Building Bazley's bound for ¹Σg⁺, ³Σu⁺ and ¹Σu⁺ in He₃H₂⁶⁺ (line, R = 1.5 bohr)

Two electrons move in the continuum around fixed nuclei: He(1), H(1), He(2), H(2) and He(3) lie on a line in that order, with spacing R, where R = 1.5. In atomic units Ĥ = h₁ + h₂ + 1/r₁₂, with h = −∇²/2 − 2/r_He(1) − 1/r_H(1) − 2/r_He(2) − 1/r_H(2) − 2/r_He(3). Energies omit the nuclear repulsion, 4·2/1.5 + 1/3 + 2·4/3 + 2·2/4.5 + 4/6 ≈ 9.889. The point group is D∞h, of whose rotations about the z axis only multiples of 45° are used to sort the states. In each of the sectors ¹Σg⁺ (totally symmetric), ³Σu⁺ (transforming like z) and ¹Σu⁺, the levels are E₀ ≤ E₁ ≤ …, with each multiplet counted once. Which configurations carry the lower bound on E₀?

Bounds are rounded outwards (lower ones down, upper ones up). Gaps and percentages come from the printed numbers.

The states of h below −1.69 are counted by the eigenvalues above 1 of its Birman–Schwinger kernel. Expanding that in 1425 Sturmians, with a bound on the rest, shows that eigenvalue number 18 is at most 0.982, so there are only 17: 5×σg + 4×σu + 2×πu + πg + δg. Gaussian orbitals |i⟩ approximate those, and 2×πu + πg + 2×σg + σu more, marked °, allow for correlation. Bounds on their residuals prove h ≥ Σ eᵢ|i⟩⟨i| − 1.69(1 − P), where P projects on all 26. These are the main ones used below, with their radius about the centre of charge, their mean inverse distance from each kind of centre (which shows where they sit) and their e:

orbital | √⟨r²⟩ | ⟨1/r_He(1)⟩ | ⟨1/r_H(1)⟩ | ⟨1/r_He(2)⟩ | e
1σg | 0.936 | 0.35 | 0.70 | 1.93 | −4.703
1σu | 2.72 | 0.93 | 0.60 | 0.42 | −4.037
2σg | 2.84 | 1.00 | 0.53 | 0.46 | −3.972
2σu | 2.16 | 0.62 | 0.79 | 0.65 | −3.260
3σg | 2.2 | 0.58 | 0.77 | 0.83 | −2.844
1πu | 1.9 | 0.33 | 0.52 | 0.69 | −2.694
1πg | 2.7 | 0.40 | 0.48 | 0.44 | −2.309
4σg | 2.5 | 0.32 | 0.50 | 0.52 | −2.202
3σu | 3.4 | 0.36 | 0.38 | 0.34 | −1.907
4σu | 3.5 | 0.44 | 0.46 | 0.49 | −1.729
6σg° | 2.4 | 0.40 | 0.56 | 1.65 | −1.397

Without repulsion a configuration has its bare energy, the sum of its e. A state with an electron outside P is only known to lie above −4.703 − 1.69 = −6.393, a ceiling on every bound from these orbitals. Bazley's projection restores part of the repulsion: by Cauchy–Schwarz, 1/r₁₂ is at least the operator that is (Q r₁₂ Q)⁻¹ on a set Q of configurations and 0 elsewhere, so that replacement lowers every level. A bound is set either by an eigenvalue of the matrix inside Q or by something left outside. Q starts from the lowest configuration. Each later step adds the lowest one outside if that holds the bound down, and otherwise the one that gains most at that step. The first few give a certificate: with their bare energies D on a diagonal and a rounded matrix M ≥ Q r₁₂ Q, completing squares in D + M⁻¹ − x leaves as many negative ones as there are eigenvalues below x. That is done with the exact M⁻¹ and shown rounded, without terms under 0.0005, and rounding M and x can leave it a little below the table's row for the same configurations. The conclusions use each table's last row, and not these short certificates.

¹Σg⁺ has 7·8/2 (σg⊗σg) + 5·6/2 (σu⊗σu) + 4·5/2 (πu⊗πu) + 2·3/2 (πg⊗πg) + 1·2/2 (δg⊗δg) = 57 configurations. From above, 256 correlated Gaussians give −8.4712, which leaves 0.9348 to recover from bare (1σg)².

added to Q | its bare energy | bound set by | E₀ ≥ | recovered
(1σg)² | −4.703 − 4.703 = −9.406 | 1σg 2σg | −8.675 | 78.2%
1σg 2σg | −4.703 − 3.972 = −8.675 | Q's matrix | −8.566 | 89.9%
1σg 3σg | −4.703 − 2.844 = −7.547 | Q's matrix | −8.556 | 90.9%
1σg 6σg° | −4.703 − 1.397 = −6.100 | Q's matrix | −8.548 | 91.8%
1σg 4σg | −4.703 − 2.202 = −6.905 | Q's matrix | −8.541 | 92.5%
1σu 2σu | −4.037 − 3.260 = −7.297 | Q's matrix | −8.538 | 92.9%
(1σu)² | −4.037 − 4.037 = −8.074 | Q's matrix | −8.534 | 93.3%
all 57 |  | Q's matrix | −8.507 | 96.2%

For the first three, with x = −8.557:

rows of M | rows of M⁻¹, to four decimals | diagonal of D + M⁻¹ − x
1.168  −0.373  −0.267 | 0.9415  0.1553  0.1564 | 0.0925
−0.373  2.814  −0.548 | 0.1553  0.3995  0.1211 | 0.2815
−0.267  −0.548  2.151 | 0.1564  0.1211  0.5152 | 1.5252

The quadratic form is about 1.525(v₃ + 0.103v₁ + 0.079v₂)² + 0.272(v₂ + 0.525v₁)² + 0.0014v₁². Outside Q nothing is below (1σu)² at −8.074, so E₀ ≥ −8.557, against the table's −8.556.

³Σu⁺ has 7·5 (σg⊗σu) + 4·2 (πu⊗πg) = 43 configurations. From above, 256 correlated Gaussians give −8.3580, which leaves 0.3820 to recover from bare 1σg 1σu.

added to Q | its bare energy | bound set by | E₀ ≥ | recovered
1σg 1σu | −4.703 − 4.037 = −8.740 | Q's matrix | −8.389 | 91.9%
1σg 2σu | −4.703 − 3.260 = −7.963 | Q's matrix | −8.382 | 93.7%
2σg 2σu | −3.972 − 3.260 = −7.232 | Q's matrix | −8.377 | 95.0%
1σu 2σg | −4.037 − 3.972 = −8.009 | Q's matrix | −8.372 | 96.3%
2σu 3σg | −3.260 − 2.844 = −6.104 | Q's matrix | −8.371 | 96.6%
1σg 3σu | −4.703 − 1.907 = −6.610 | Q's matrix | −8.370 | 96.9%
2σg 4σu | −3.972 − 1.729 = −5.701 | Q's matrix | −8.369 | 97.1%
all 43 |  | Q's matrix | −8.367 | 97.6%

For the first three, with x = −8.379:

rows of M | rows of M⁻¹, to four decimals | diagonal of D + M⁻¹ − x
2.85  −0.49  −0.40 | 0.3713  0.0822  0.0446 | 0.0103
−0.49  2.24  −0.05 | 0.0822  0.4648  0.0164 | 0.8808
−0.40  −0.05  3.42 | 0.0446  0.0164  0.2979 | 1.4449

The quadratic form is about 1.445(v₃ + 0.031v₁ + 0.011v₂)² + 0.881(v₂ + 0.093v₁)² + 0.0013v₁². Outside Q nothing is below 1σu 2σg at −8.009, so E₀ ≥ −8.379, against the table's −8.377.

¹Σu⁺ has 7·5 (σg⊗σu) + 4·2 (πu⊗πg) = 43 configurations. From above, 256 correlated Gaussians give −8.3233, which leaves 0.4167 to recover from bare 1σg 1σu.

added to Q | its bare energy | bound set by | E₀ ≥ | recovered
1σg 1σu | −4.703 − 4.037 = −8.740 | Q's matrix | −8.361 | 91.0%
1σg 2σu | −4.703 − 3.260 = −7.963 | Q's matrix | −8.345 | 94.8%
1σu 2σg | −4.037 − 3.972 = −8.009 | Q's matrix | −8.342 | 95.5%
2σg 2σu | −3.972 − 3.260 = −7.232 | Q's matrix | −8.340 | 96.0%
1σg 3σu | −4.703 − 1.907 = −6.610 | Q's matrix | −8.338 | 96.5%
1πu 1πg | −2.694 − 2.309 = −5.003 | Q's matrix | −8.337 | 96.7%
1σu 4σg | −4.037 − 2.202 = −6.239 | Q's matrix | −8.337 | 96.7%
all 43 |  | Q's matrix | −8.334 | 97.4%

For the first three, with x = −8.342:

rows of M | rows of M⁻¹, to four decimals | diagonal of D + M⁻¹ − x
2.633  −0.684  −0.356 | 0.4279  0.1367  0.0929 | 0.0299
−0.684  2.006  0.198 | 0.1367  0.5495  −0.0446 | 0.9285
−0.356  0.198  1.348 | 0.0929  −0.0446  0.7729 | 1.1059

The quadratic form is about 1.106(v₃ + 0.084v₁ − 0.040v₂)² + 0.927(v₂ + 0.152v₁)² + 0.0008v₁². Outside Q nothing is below 2σg 2σu at −7.232, so E₀ ≥ −8.342.

Taking out of the full Q every configuration with an orbital of one symmetry lowers the bounds by:

orbitals | ¹Σg⁺ | ³Σu⁺ | ¹Σu⁺
σg | 0.899 (to bare (1σg)²) | 0.373 (to bare 1σg 1σu) | 0.406 (to bare 1σg 1σu)
σu | 0.015 | 0.373 (to bare 1σg 1σu) | 0.406 (to bare 1σg 1σu)
πu | 0.011 | 0.001 | 0.002
πg | under 0.001 | 0.001 | 0.002
δg | under 0.001 | unused | unused

The full bounds took 16 s. In the vector that attains each (uncertified), the slack comes from the projected repulsion and from replacing h by e. Those two parts reach from the unrounded bound up to that vector's own true energy, and so need not add up to the gap to the Gaussians' upper bound. That gap is also given relative to the ionization energy (the ion's ground energy, from a separate trial function, less this level's upper bound: −4.699 + 8.471 = 3.772 for ¹Σg⁺, −4.699 + 8.358 = 3.659 for ³Σu⁺, −4.699 + 8.323 = 3.624 for ¹Σu⁺).

sector | leading weights | true − projected repulsion | ⟨h₁ + h₂⟩ − bare | gap
¹Σg⁺ | (1σg)² 0.691, 1σg 2σg 0.294, (1σu)² 0.0054 | 0.6970 − 0.6562 = 0.0408 | 0.0062 | 0.0358 (0.95%)
³Σu⁺ | 1σg 1σu 0.982, 1σg 2σu 0.0094, 1σu 2σg 0.0061 | 0.3615 − 0.3587 = 0.0028 | 0.0058 | 0.0090 (0.25%)
¹Σu⁺ | 1σg 1σu 0.967, 1σg 2σu 0.024, 1σu 2σg 0.0075 | 0.3856 − 0.3800 = 0.0056 | 0.0062 | 0.0107 (0.30%)